Raising a lower bound with T1 and T2 operators, a few at a time: 4 electrons in 4 orbitals of NSe⁺ at 1.51 Å

NSe⁺, with its nuclei 1.51 Å apart along z. We keep 4 electrons in 4 localized RHF/def2-TZVP orbitals, and freeze the other 36. Filled in the mean field: 1 = sp(N), 2 = πy(N–Se). Empty: 3 = πx*(N–Se), 4 = πy*(N–Se).

Let a_p and b_p remove an up and a down electron from orbital p, and E_pq = a_p†a_q + b_p†b_q. Then H = Σ h_pq E_pq + ½ Σ (pq|rs) (E_pq E_rs − δ_qr E_ps) is defined by these rounded integrals, with h_pq = h_qp and (pq|rs) = (qp|rs) = (rs|pq). Any others are set to zero. That can drop small repulsion integrals, apart from their mean field, which we add to h. With that and the rounding, this H is only a model of the active space. Energies are in millihartree.
h11 = −2635, h22 = −2091, h33 = −1955, h44 = −1897, h24 = −404
(11|11) = 789, (11|22) = 438, (11|33) = 491, (11|44) = 491, (22|22) = 456, (22|33) = 410, (22|44) = 443, (33|33) = 463, (33|44) = 424, (44|44) = 463
(12|12) = 37, (13|13) = 64, (14|14) = 64, (23|23) = 13, (24|24) = 138, (34|34) = 19
(11|24) = 197, (22|24) = 58, (33|24) = 75, (44|24) = 83
(12|14) = 47, (23|34) = 4

E₀ is the lowest energy of this finite-basis H for N↑ = 2 up and N↓ = 2 down electrons. Write u_p = a_p†a_p and d_p = b_p†b_p for the occupations. ⟨H⟩ is linear in the moments, the expectation values of normal-ordered products, which make up the reduced density matrices (RDMs). As H is real, we can take the state to be real, so that a product and its adjoint have the same moment. We also average every state over exchanging up and down, so that ⟨d1⟩ = ⟨u1⟩ and so on. Minimizing ⟨H⟩ over all values of the moments that meet a chosen set of necessary conditions is a semidefinite program, and gives a lower bound (the variational 2-RDM method, or bootstrap).

The N-representability conditions that we impose are:
- Sum rules: ⟨(N↑ − 2)X⟩ = ⟨(N↓ − 2)X⟩ = 0, where X is 1, a_p†a_q or b_p†b_q.
- The square O†O has ⟨O†O⟩ ≥ 0 for every real combination O of the operators in a chosen basis, so that their moment matrix ⟨A†B⟩ is positive semidefinite. It has a block for each way of changing N↑ and N↓, up to exchanging them: a†a (with b†b and 1), a†b, aa, ba, a†a†, a†b†, a and a†. Complete blocks give the P (pair), Q (hole pair) and G (particle–hole) conditions.

For a cubic operator O, the three-body terms cancel in the anticommutator {O†, O} = O†O + OO†, which we take as its square. So ⟨{O†, O}⟩ ≥ 0 is one more condition on the same moments (Erdahl). Cubic operators in the basis get blocks of their own, with entries ⟨{A†, B}⟩. The blocks are a†aa (with b†ba) and b†aa, which if complete give the T2 condition, and aaa and baa, which give T1.

This H is small enough to diagonalize, so we do that first. To make a trial state, we take the main kets of the exact lowest state, and optimize and round their amplitudes. This trial state, which we don't normalize, gives an upper bound. In its kets, pq creates the singlet pair a_p†b_q† + a_q†b_p†, and pp creates a_p†b_p†.
ψ = 500|11 22⟩ − 116|11 44⟩ − 34|22 33⟩ − 27|22 44⟩ + 8|33 44⟩ − 7|11 33⟩ + 4|11 24⟩ − 4|24 33⟩
Its energy is U ≈ −6568.799, and its correlation energy, counted from its first ket, is 40. The orbitals hold 1.99, 1.90, 0.01 and 0.11 electrons, each rounded separately. By the gap we mean U minus the lower bound, and by a gain or loss a rise or fall of the lower bound. We also use E₀ to judge our progress and decide when to stop.

We start with every linear and quadratic operator in the basis. The bound is then −6570.076.

At each step we look for single operators or small groups that would rule out the current minimizer, and shortlist them, mainly by cheap estimates that use ψ. We try each candidate by solving again, and keep the one that raises the bound most per operator. Those that we show or work through are picked afterwards: the winner, and a sample that favours large gains and violations. Choices are made before rounding, and ties or very near ties are broken arbitrarily. Gains, losses and computed bounds follow from the rounded gaps, so a very small gain or loss shows as zero. Moments, matrix entries, weights and other diagnostics are each rounded from unrounded values, so they can disagree in the last digits, or show as zero when small. Numbers are computed in floating point unless they are called proved. Proved bounds are rounded outwards, and the windows between them come from the printed numbers, as do percentages. By the minimizer we mean the optimal moments, taken near their analytic centre if they aren't unique.

The dual solution is a certificate: it writes ⟨H⟩ as the bound plus nonnegative terms, such as weighted squares. A term's slack is its value in ψ, so the slacks add up to the gap and show where the bound, or ψ, falls short. In a tight certificate, an operator's square can therefore have a large weight only if the operator nearly annihilates ψ. A certificate's split into squares isn't unique, so squares that we quote in different places can come from different splits. If a square averages to −v at the minimizer, forcing it up to zero should raise the bound by about kv²/2, where k is its stiffness. A new operator often gains more than that, since it allows other squares too. One extra solve gives the stiffness of every square: 1/k = gᵀ(∇²Φ)⁻¹g, where g is the gradient of that average with respect to the independent moments, and Φ = −μ Σ log det is the interior-point solver's barrier, summed over the blocks and scalar inequalities, at the central path's point with μ = gap/200.

Step 1. The gap is 1.277. We try 22 candidates, and show 9.
(a) The minimizer has ⟨a3†b3†b4a4⟩ = 0.0093 (0.0065 in ψ; coefficient 38 in ⟨H⟩, counting every term with this moment) and ⟨u3⟩ = 0.0079 (0.0049 in ψ). For A = b4a4a1, B = b3a3a1 and C = b2a2a1,
⟨{A†, A}⟩ = 1 − ⟨u1⟩ − 2⟨u4⟩ + ⟨u1u4⟩ + ⟨u1d4⟩ + ⟨u4d4⟩ = 0.0506
⟨{A†, B}⟩ = ⟨a3†b3†b4a4⟩ = 0.0093, ⟨{B†, B}⟩ = 1 − ⟨u1⟩ − 2⟨u3⟩ + ⟨u1u3⟩ + ⟨u1d3⟩ + ⟨u3d3⟩ = 0.001
⟨{A†, C}⟩ = ⟨a2†b2†b4a4⟩ = −0.219, ⟨{B†, C}⟩ = ⟨a2†b2†b3a3⟩ = −0.023, ⟨{C†, C}⟩ = 1 − ⟨u1⟩ − 2⟨u2⟩ + ⟨u1u2⟩ + ⟨u1d2⟩ + ⟨u2d2⟩ = 0.95
So O = A − 0.9B + 0.2C has ⟨{O†, O}⟩ = −0.0067, against 0.00060 in ψ.
Adding b2a2a1, b3a3a1 and b4a4a1 would give the enlarged matrix the lowest eigenvalue −0.0036, whose eigenvector's square has stiffness 59000, which suggests a gain of 0.38. They gain 0.392, though none of them helps alone.
(b) The minimizer has ⟨u3d4⟩ = 0.005 (0.000 in ψ) and ⟨a3†b3†b4a4⟩ = 0.0093 (0.0065 in ψ; coefficient 38 in ⟨H⟩). For A = b4†a3a2, B = b3†a4a2, C = b2†a3a2 and D = b2†a4a3,
⟨{A†, A}⟩ = ⟨u4⟩ + ⟨u2u3⟩ − ⟨u2d4⟩ − ⟨u3d4⟩ = 0.0506
⟨{A†, B}⟩ = −⟨a3†b3†b4a4⟩ = −0.0093, ⟨{B†, B}⟩ = ⟨u3⟩ + ⟨u2u4⟩ − ⟨u2d3⟩ − ⟨u3d4⟩ = 0.0014
⟨{A†, C}⟩ = ⟨a2†a4⟩ − ⟨d2a2†a4⟩ − ⟨d3a2†a4⟩ = −0.0033, ⟨{B†, C}⟩ = −⟨a2†b4†b3a3⟩ = 0.0003, ⟨{C†, C}⟩ = ⟨u2⟩ + ⟨u2u3⟩ − ⟨u2d2⟩ − ⟨u2d3⟩ = 0.001
⟨{A†, D}⟩ = ⟨a2†b2†b4a4⟩ = −0.219, ⟨{B†, D}⟩ = −⟨a2†b2†b3a3⟩ = 0.023, ⟨{C†, D}⟩ = ⟨d2a2†a4⟩ − ⟨u3a2†a4⟩ = 0.004, ⟨{D†, D}⟩ = ⟨u2⟩ − ⟨u2d3⟩ − ⟨u2d4⟩ + ⟨u3u4⟩ = 0.95
So O = A + 0.8B + 0.5C + 0.2D has ⟨{O†, O}⟩ = −0.0076, against 0.00056 in ψ.
Adding b2†a3a2, b2†a4a3, b3†a4a2 and b4†a3a2 would give eigenvalue −0.0042 and stiffness 44000, so we expect 0.39. They gain 0.598.
Gains from other candidates: a3†a4a2, b2†b3a4 and b4†b3a2 → 0.345; b1†a4a2 and b2†a4a1 → 0.254; b1†a4a2 and b4†a2a1 → 0.153; b1†a4a3 and b4†a3a1 → 0.139; b2†a4a3, b3†a4a2 and b4†a3a2 → 0.392; b2a2a1, b3a3a1, b2a4a1 and b4a4a1 → 0.598; b1a3a1 and b2a3a2 → 0.254.
We keep b2†a3a2, b2†a4a3, b3†a4a2 and b4†a3a2. To see why b4†a3a2 and b2†a4a3 go together, note that (b4†a3a2)†|11 44⟩ = (b2†a4a3)†|11 22⟩. These kets have amplitudes −116 and 500 in ψ, so they cancel in the adjoint of b4†a3a2 + 0.23 b2†a4a3. Its square averages to 0.0039 in ψ, against 0.055 for b4†a3a2 alone. The new certificate has b2†a4a3 in the square of b3†a4a2 + 0.97 b4†a3a2 + 0.63 b2†a3a2 + 0.2 b2†a4a3, with weight 112, and its cross terms with b2†a4a3 supply 44 of the coefficient 276 of ⟨a2†b2†b4a4⟩ in ⟨H⟩.

Step 2. The gap is 0.679. We try 22 candidates.
As a check, we then solve for each operator not yet in block b†aa, with these gains: b1†a2a1 → 0.033; b1†a3a1 → 0.059; b1†a4a1 → 0.000; b1†a3a2 → 0.000; b1†a4a2 → 0.000; b1†a4a3 → 0.000; b2†a2a1 → 0.000; b2†a3a1 → 0.000; b2†a4a1 → 0.000; b2†a4a2 → 0.000; b3†a2a1 → 0.000; b3†a3a1 → 0.000; b3†a4a1 → 0.000; b3†a3a2 → 0.000; b3†a4a3 → 0.000; b4†a2a1 → 0.000; b4†a3a1 → 0.000; b4†a4a1 → 0.000; b4†a4a2 → 0.005; b4†a4a3 → 0.126.
And for each not yet in block baa: b1a2a1 → 0.000; b2a2a1 → 0.000; b3a2a1 → 0.000; b4a2a1 → 0.000; b1a3a1 → 0.000; b2a3a1 → 0.000; b3a3a1 → 0.000; b4a3a1 → 0.005; b1a4a1 → 0.000; b2a4a1 → 0.000; b3a4a1 → 0.000; b4a4a1 → 0.000; b1a3a2 → 0.000; b2a3a2 → 0.000; b3a3a2 → 0.000; b4a3a2 → 0.000; b1a4a2 → 0.000; b2a4a2 → 0.000; b3a4a2 → 0.000; b4a4a2 → 0.000; b1a4a3 → 0.033; b2a4a3 → 0.000; b3a4a3 → 0.000; b4a4a3 → 0.000.
The best of these is also the best of our candidates. We keep b4†a4a3, which takes two electrons from πx*(N–Se) and πy*(N–Se) and puts one into πy*(N–Se). The new certificate has b4†a4a3 in the square of b4†a4a3 + 0.79 b2†a3a2 + 0.58 b4†a3a2 + 0.12 b2†a4a3 + …, with weight 183, and its cross terms with b4†a4a3 supply 168 of the coefficient 332 of ⟨d4a2†a4⟩ in ⟨H⟩.

Step 3. The gap is 0.553. We try 22 candidates, and show 10.
Terms with most slack, taking at most one from each block: the square of a1†b4 − 0.57 a1†b2 − 0.14 a2†b1 − 0.05 a4†b1 with weight 242 has 0.28; the square of a1†b1† + 0.08 a2†b2† + 0.08 a3†b3† + 0.07 a4†b4† + … with weight 509 has 0.12; the square of b4†a4a3 + 0.79 b2†a3a2 + 0.57 b4†a3a2 + 0.12 b2†a4a3 + … with weight 183 has 0.07.
The minimizer has ⟨u4⟩ = 0.0548 (0.0538 in ψ) and ⟨d4a2†a4⟩ = −0.0007 (−0.0019 in ψ; coefficient 332 in ⟨H⟩). For A = b4a4a2, B = b2a4a2 and C = b1a2a1,
⟨{A†, A}⟩ = 1 − ⟨u2⟩ − 2⟨u4⟩ + ⟨u2u4⟩ + ⟨u2d4⟩ + ⟨u4d4⟩ = 0.00254
⟨{A†, B}⟩ = −⟨a2†a4⟩ + ⟨d2a2†a4⟩ + ⟨d4a2†a4⟩ = 0.0012, ⟨{B†, B}⟩ = 1 − 2⟨u2⟩ − ⟨u4⟩ + ⟨u2u4⟩ + ⟨u2d2⟩ + ⟨u2d4⟩ = 0.0022
⟨{A†, C}⟩ = −⟨a1†b1†b4a4⟩ = 0.0500, ⟨{B†, C}⟩ = −⟨a1†b1†b4a2⟩ = 0.000, ⟨{C†, C}⟩ = 1 − 2⟨u1⟩ − ⟨u2⟩ + ⟨u1u2⟩ + ⟨u1d1⟩ + ⟨u1d2⟩ = 0.94
So O = A − 0.4B − 0.05C has ⟨{O†, O}⟩ = −0.00072, against 0.00063 in ψ.
Adding b1a2a1, b2a4a2 and b4a4a2 would give eigenvalue −0.00062 and stiffness 370000, so we expect 0.071. They gain 0.054, though none of them helps alone.
Other candidates:
add | lowest eigenvector of the enlarged matrix | eigenvalue −v | eigenvector's square in ψ | k | kv²/2 | gain
b1†a4a1, b2†a4a2, b4†a4a2 | 0.7 b4†a4a2 + 0.6 b2†a4a2 − 0.4 b1†a4a1 | −0.0011 | 0 | 330000 | 0.20 | 0.124
b1†a3a2, b1†a4a3, b2†a3a1, b4†a3a1 | 0.8 b2†a3a1 − 0.6 b4†a3a1 + 0.2 b1†a3a2 − 0.03 b1†a4a3 | −0.0015 | 0.00010 | 330000 | 0.37 | 0.209
b2†a4a2, b3†a4a3, b4†a4a2 | 0.7 b4†a4a2 + 0.6 b2†a4a2 − 0.3 b3†a4a3 | −0.0010 | 0 | 230000 | 0.12 | 0.077
b2†a4a2, b4†a4a2 | 0.8 b4†a4a2 + 0.7 b2†a4a2 | −0.00088 | 0 | 280000 | 0.11 | 0.061
b1a2a1, b1a4a1, b2a4a2, b4a4a2 | 0.8 b2a4a2 − 0.6 b4a4a2 − 0.2 b1a4a1 + 0.03 b1a2a1 | −0.0015 | 0.00010 | 330000 | 0.37 | 0.209
b2a3a1, b4a3a1 | 0.8 b4a3a1 + 0.7 b2a3a1 | −0.00088 | 0 | 280000 | 0.11 | 0.061
b2a3a1, b4a3a1, b1a3a2, b1a4a3 | 0.6 b2a3a1 + 0.6 b4a3a1 + 0.4 b1a3a2 − 0.3 b1a4a3 | −0.0012 | 0 | 270000 | 0.19 | 0.154
b1a4a1, b2a4a2, b4a4a2 | 0.9 b2a4a2 − 0.3 b4a4a2 − 0.2 b1a4a1 | −0.00093 | 0.00034 | 280000 | 0.12 | 0.107
b1a3a2, b1a4a3 | 0.8 b1a4a3 − 0.5 b1a3a2 | −0.00059 | 0 | 530000 | 0.092 | 0.048
We keep b1†a3a2, b1†a4a3, b2†a3a1 and b4†a3a1. Note that (b4†a3a1)†|22 44⟩ = (b1†a4a3)†|11 22⟩. These kets have amplitudes −27 and 500 in ψ, so they cancel in the adjoint of b4†a3a1 + 0.054 b1†a4a3. Its square averages to 0.00016 in ψ, against 0.0029 for b4†a3a1 alone. The new certificate has b1†a4a3 in the square of b2†a3a1 − 0.76 b4†a3a1 + 0.23 b1†a3a2 − 0.04 b1†a4a3, with weight 116.

Step 4. The gap is 0.344. We try 23 candidates.
Terms with most slack: the square of a1†b1† + 0.12 a2†b2† + 0.08 a4†b4† + 0.07 a3†b3† + … with weight 569 has 0.11; the square of b2†a3a2 + 0.88 b4†a4a3 + 0.85 b4†a3a2 + 0.33 b3†a4a2 + … with weight 178 has 0.08; the square of a1†b4 − 0.36 a1†b2 − 0.09 a2†b1 − 0.05 a4†b1 with weight 142 has 0.08.
As a check, we then solve for each operator not yet in block b†aa, with these gains: b1†a2a1 → 0.000; b1†a3a1 → 0.008; b1†a4a1 → 0.000; b1†a4a2 → 0.000; b2†a2a1 → 0.000; b2†a4a1 → 0.000; b2†a4a2 → 0.000; b3†a2a1 → 0.000; b3†a3a1 → 0.000; b3†a4a1 → 0.023; b3†a3a2 → 0.000; b3†a4a3 → 0.007; b4†a2a1 → 0.000; b4†a4a1 → 0.000; b4†a4a2 → 0.000.
The best of these is also the best of our candidates. We keep b3†a4a1, which takes two electrons from sp(N) and πy*(N–Se) and puts one into πx*(N–Se). The new certificate has b3†a4a1 in the square of b2†a3a1 − 0.89 b4†a3a1 + 0.22 b1†a3a2 − 0.06 b3†a4a1 + …, with weight 106, and its cross terms with b3†a4a1 supply 13 of the coefficient 16 of ⟨a2†b4†b3a3⟩ in ⟨H⟩.

Step 5. The gap is 0.321. We try 22 candidates, and show 6.
Gains from some candidates: b3†b1a3 → 0.001; b1†a3a1 → 0.010; b3a2a1 → 0.001; b3a2a1 and b1a3a2 → 0.004; b2a3a1 and b1a3a2 → 0.008; b1a3a2 and b1a4a3 → 0.002.
A larger group can help where its members can't. So when progress is slow, we may also add many of a block's operators at once, and repeatedly drop those that the certificate needs least. Of the groups along the way that are small enough for one step (never over 14) and keep over 15% of the gain that the pruning starts with, we take the one that gains most per operator. Blocks that are hardly violated or lack fewer than four operators are left out. A dash means that the operators added gain too little to be worth pruning, or that pruning left no such group. In block a†aa the pruning starts from only 64 of the missing operators.
block | lowest eigenvalue if complete | missing operators | gain from all | group left by pruning | its gain | per operator
a†aa | −0.0016 | 88 | 0.314 | u2a1, a2†a4a1, a4†a2a1, u4a1, d1a1, b1†b3a3, b1†b4a4, b2†b4a1, d3a1, b3†b1a3, b4†b2a1 | 0.243 | 0.022
b†aa | −0.00030 | 14 | 0.027 | b1†a2a1, b1†a4a1, b3†a4a3 | 0.012 | 0.0040
baa | −0.00030 | 24 | 0.027 | b3a2a1, b1a3a2, b1a4a3 | 0.012 | 0.0040
We keep u2a1, a2†a4a1, a4†a2a1, u4a1, d1a1, b1†b3a3, b1†b4a4, b2†b4a1, d3a1, b3†b1a3 and b4†b2a1.

Step 6. The gap is 0.078. We try 22 candidates, and show 8.
Terms with most slack: the square of a1†b1† + 0.35 a2†b2† + 0.28 a2†b4† + 0.28 a4†b2† + … with weight 152 has 0.040; the square of b3a3 + 0.17 b4a4 + 0.15 b4a2 + 0.15 b2a4 + … with weight 267 has 0.012.
add | eigenvector | −v | in ψ | k | kv²/2 | gain
b1†b2a2, b1†b2a4, d2a1 | 0.5 b1†b2a4 + 0.5 d1a1 − 0.4 u4a1 − 0.4 d2a1 + … | −0.00035 | 0.000012 | 390000 | 0.024 | 0.031
b1†b4a2 | 0.5 d1a1 + 0.5 b1†b4a2 − 0.4 u2a1 − 0.4 u4a1 + … | −0.00014 | 0.000033 | 1700000 | 0.017 | 0.024
b1†b4a2, d4a1 | 0.5 b1†b4a2 + 0.4 d1a1 − 0.4 u2a1 − 0.4 d4a1 + … | −0.00030 | 0.000033 | 630000 | 0.028 | 0.028
b1†b2a4 | 0.5 d1a1 − 0.5 u4a1 − 0.5 u2a1 + 0.4 b1†b2a4 + … | −0.00014 | 0.000033 | 1800000 | 0.018 | 0.028
b1†b2a4, d2a1 | 0.5 b1†b2a4 + 0.4 d1a1 − 0.4 u4a1 − 0.4 d2a1 + … | −0.00030 | 0.000031 | 410000 | 0.018 | 0.029
d4a1 | 0.5 d1a1 − 0.5 u2a1 − 0.4 d3a1 − 0.4 d4a1 + … | −0.000063 | 0.000022 | 2400000 | 0.005 | 0.008
b1†a2a1 | b1†a2a1 | −0.000021 | 0 | 700000 | <0.001 | 0.000
b1a4a3 | b1a4a3 | −0.000021 | 0 | 700000 | <0.001 | 0.000
We keep b1†b2a4, which takes two electrons from πy(N–Se) and πy*(N–Se) and puts one into sp(N). Since b1†b2a4 puts an electron into the nearly full sp(N), and its adjoint puts an electron into the nearly full πy(N–Se), both nearly annihilate ψ, and its square averages to only 0.0031 there. The new certificate has b1†b2a4 in the square of d1a1 − 0.99 u4a1 − 0.99 u2a1 + 0.23 b1†b2a4 + …, with weight 212.

With 22 operators added, the bound is −6568.849 and the gap is 0.050. We stop here, because little is left to gain in this way.

To judge what completing one block would gain, we can add up kv²/2 over the negative eigenvectors that it would have at the last minimizer:
block | lowest eigenvalue | Σ kv²/2 | gain
a†aa | −0.00018 | 0.037 | 0.043
b†aa | −0.00010 | 0.004 | 0.005
aaa | 0 | 0 | 0.000
baa | −0.00010 | 0.004 | 0.005
Completing every cubic block would leave a gap of 0.004.

A cheaper search takes the candidate with the highest score per operator at each step, without trying the others. Let −v be the lowest eigenvalue that the candidate's block would have at the minimizer, and s the average in ψ of that eigenvector's square. From the same start, each score picks up to 21 operators, and stops sooner if it finds no candidate that fits. These are its picks, and the gap after each:
By the violation v: b2†a4a3, b3†a4a2 and b4†a3a2 → 0.885; b2†a3a2 → 0.679; b4†a4a3 → 0.553; b2†a4a2 and b4†a4a2 → 0.492; b1†a4a1 → 0.429; b1a3a1 and b2a3a2 → 0.374; b1†a2a1 → 0.316; b3†a4a3 → 0.309; b4a3a2 → 0.296; b4a4a3 → 0.294.
By the relative violation v/(v + s): b1†b4a1 → 1.277; b1†b2a1 → 1.272; b2†a4a2 and b3†a4a3 → 1.270; b1†a2a1 → 1.269; b3†a3a2 → 1.254; b3†b2a3 → 1.252; b3†b4a3 → 1.249; b1†a3a1 → 1.248; b1†a4a1 → 1.234; b4†a4a2 → 1.222; b1a4a1 and b2a4a2 → 0.884; b3a4a3 → 0.859; b1a3a1, b2a3a2 and b2a4a3 → 0.792; b4a4a3 → 0.467; b2†a3a2 and b4†a4a3 → 0.466; b4a3a2 → 0.432.
By their product v²/(v + s): b2†a4a3, b3†a4a2 and b4†a3a2 → 0.885; b2†a3a2 → 0.679; b1†a3a2 and b2†a3a1 → 0.568; b2a3a1 and b4a3a1 → 0.447; b3a2a1 → 0.418; b3a4a1 → 0.396; b1a3a2 → 0.373; b1a4a3 → 0.355; b4†a4a3 → 0.313; b1†a4a2, b2†a2a1 and b2†a4a1 → 0.296; b4†a2a1 → 0.294.
The search above, which also added many operators at once and pruned them, left 0.078 after 21 operators.

The sum-of-squares certificate for the conditions that we chose, rounded to rational numbers and verified in exact arithmetic, proves E₀ ≥ −6568.850. These are some of its main squares:
weight | operator | slack
255 | a2†b4 − 0.48 a1†b1 + 0.45 a4†b4 + 0.24 a2†b2 + … | 0.001
112 | a2†a4 + 0.45 b2†b4 + 0.28 d1 − 0.31 + … | 0.005
89 | b2†b4 + 0.41 u1 − 0.29 d1 + 0.23 a4†a2 + … | 0.002
212 | d1a1 − 0.99 u4a1 − 0.99 u2a1 − 0.57 d3a1 + … | 0.016
106 | b4†a4a3 + 0.96 b2†a3a2 + 0.57 b4†a3a2 + 0.38 b3†a4a2 + … | 0.0002
32 | b4†a3a1 − 0.75 b2†a3a1 − 0.17 b1†a3a2 + 0.07 b3†a4a1 + … | 0.0002
Since b4†a3a1 takes an electron from the nearly empty πx*(N–Se), and its adjoint puts an electron into the nearly full sp(N), both nearly annihilate ψ, and its square averages to only 0.0029 there.

With the trial state, we have proved −6568.850 ≤ E₀ ≤ −6568.799, a window of 0.051, or 0.13% of ψ's correlation energy. Our earlier diagonalization gave E₀ ≈ −6568.802, so the lower bound is off by 0.048 and the upper by 0.003.